Zero-range trimers of two identical ¹⁶¹Dy fermions and one ⁶Li atom

Two identical ¹⁶¹Dy fermions and one ⁶Li atom are at rest in the continuum, with orbital angular momentum L = 1. Units are such that ħ²/2m = 6/161 and 1. The ¹⁶¹Dy–⁶Li pairs alone have zero-range s-wave forces, which act only while the third particle's wave number q is below Λ = 1. The scattering length is a = −20, −200, −1000, ∞, 1000, 300 or 20. Enclose the trimers' energies E = −B.

Bounds and ranges are rounded outwards (lower ends down, upper ends up), with λ rounded up. Percentage excesses and successive ratios come from the printed bounds.

Counting levels. Below the dimer threshold, the number of levels under −B equals the number of eigenvalues above 1 of the Skorniakov–Ter-Martirosian kernel K(q, q′) on 0 < q < Λ (Birman–Schwinger). With k = ħ²/2m, a pair ij and its spectator l have kinetic energy κp² + νq², where κ = kᵢ + kⱼ and ν = kₗ + kᵢkⱼ/κ, and d(q) is the pair's inverse scattering amplitude. Passing a particle k from a pair κ to a pair κ′ contributes w/(π sin φ) times the Legendre function Q₁(z) = z artanh(1/z) − 1, where sin φ = k/√(κκ′) and w counts the exchanges; the signs from Fermi statistics and from odd L cancel:
¹⁶¹Dy–⁶Li has κ = 167/161 and ν ≈ 0.07320, so d(q) = √(0.07057q² + (161/167)B) − 1/a;
w = 1 and sin φ ≈ 0.9641 give K ≈ 0.3302 Q₁[((167/161)q² + (167/161)q′² + B)/(2qq′)]/√(d(q) d(q′)).
These decimals are rounded, and everything is calculated from the unrounded κ, ν and sin φ.

Scale invariance. At B = 1/a = 0 and without the cut-off, K multiplies q^(is − 1/2) by 2[s cosh(φs) − cot φ sinh(φs)]/[(1 + s²) sin 2φ sinh(πs/2)]. At s = 0 and φ ≈ 1.30193 this becomes 4(1 − φ cot φ)/(π sin 2φ), which is at most λ = 1.595. It falls to 1 at s₀ ∈ [1.54215, 1.54216], so when every a is infinite there is an Efimov tower, with energy ratios tending to exp(2π/s₀) ≈ 58.81. Since Q₁ is positive and falls as B grows, Schur's test rules out levels below −B if d(q) ≥ λq√(ν/κ) for all q < Λ. Take a = 20, where the threshold is at B ≈ 0.002593. The worst q is Λ, so B ≤ κ(λΛ√(ν/κ) + 1/a)² − νΛ² ≤ 0.160.

Sharper tests. A trace of K² or K⁴ below 1 also excludes levels. For two-sided bounds, K is interpolated at n Gauss points on each of about 12 panels (more at shallower depths). Analyticity bounds the error in the Hilbert–Schmidt norm by a δ ∝ 3⁻ⁿ, and no eigenvalue moves by more. For the lowest level:
test | B ≥ | B ≤ | its excess over the best lower bound | time
Schur's test | – | 0.160 | 1115% | <0.01 s
tr K² < 1 | – | 0.0160 | 21% | 0.07 s
tr K⁴ < 1 | – | 0.013395 | 1.7% | 0.09 s
n = 7, δ ≈ 0.38 | – | 0.0487 | 270% | 0.09 s
n = 10, δ ≈ 0.014 | 0.0126 | 0.0138 | 4.8% | 0.09 s
n = 14, δ ≈ 0.00017 | 0.01316 | 0.01319 | 0.12% | 0.1 s
n = 19, δ ≈ 7.1×10⁻⁷ | 0.01317369 | 0.01317378 | 0.00068% | 0.2 s
At that level K's largest eigenvalues in size are about 1.000, 0.408, 0.178, 0.084 and 0.041; all but the 1 are slack in the traces. As the depth below threshold shrinks, the three highest eigenvalues rise (uncertified; the trace runs over all, unrounded):
depth | first | second | third | tr K²
1 | 0.0198 | 0.00080 | 4.1×10⁻⁵ | 0.0003940
0.1 | 0.2932 | 0.0601 | 0.0150 | 0.08981
0.01 | 1.020 | 0.4207 | 0.1856 | 1.261
0.001 | 1.820 | 1.018 | 0.5543 | 4.798
0.0001 | 2.599 | 1.489 | 0.8769 | 10.14
1×10⁻⁶ | 3.073 | 1.718 | 1.042 | 14.08

The spectrum, with n = 19 (14 for the last column) and up to five levels. Depths are measured from the threshold.
a | threshold B | depths of the levels | any other is shallower than
−20 | 0 | none found | 7×10⁻¹³
−200 | 0 | [0.002503, 0.002504] | 7×10⁻¹³
−1000 | 0 | [0.003097, 0.003098]; [3.335×10⁻⁵, 3.336×10⁻⁵] | 7×10⁻¹³
∞ | 0 | [0.0032512, 0.0032514]; [5.3876×10⁻⁵, 5.3881×10⁻⁵]; [9.1567×10⁻⁷, 9.1587×10⁻⁷]; [1.5569×10⁻⁸, 1.5575×10⁻⁸]; [2.6472×10⁻¹⁰, 2.6485×10⁻¹⁰] | –
1000 | 1.037×10⁻⁶ | [0.003405, 0.003406]; [7.605×10⁻⁵, 7.606×10⁻⁵]; [4.029×10⁻⁶, 4.030×10⁻⁶]; [4.290×10⁻⁷, 4.291×10⁻⁷]; [6.046×10⁻⁹, 6.053×10⁻⁹] | –
300 | 1.153×10⁻⁵ | [0.003765, 0.003767]; [0.0001292, 0.0001294]; [1.168×10⁻⁵, 1.169×10⁻⁵]; [9.008×10⁻⁷, 9.011×10⁻⁷] | 1×10⁻⁹
20 | 0.002593 | [0.01058, 0.01059]; [0.001070, 0.001071]; [1.437×10⁻⁵, 1.439×10⁻⁵] | 3×10⁻⁷
At a = ∞ successive ratios lie in [60.34, 60.35], [58.82, 58.85], [58.79, 58.83] and [58.78, 58.84], against the limit of about 58.81. At a = −200 and −1000 the trimer is Borromean, as no pair binds.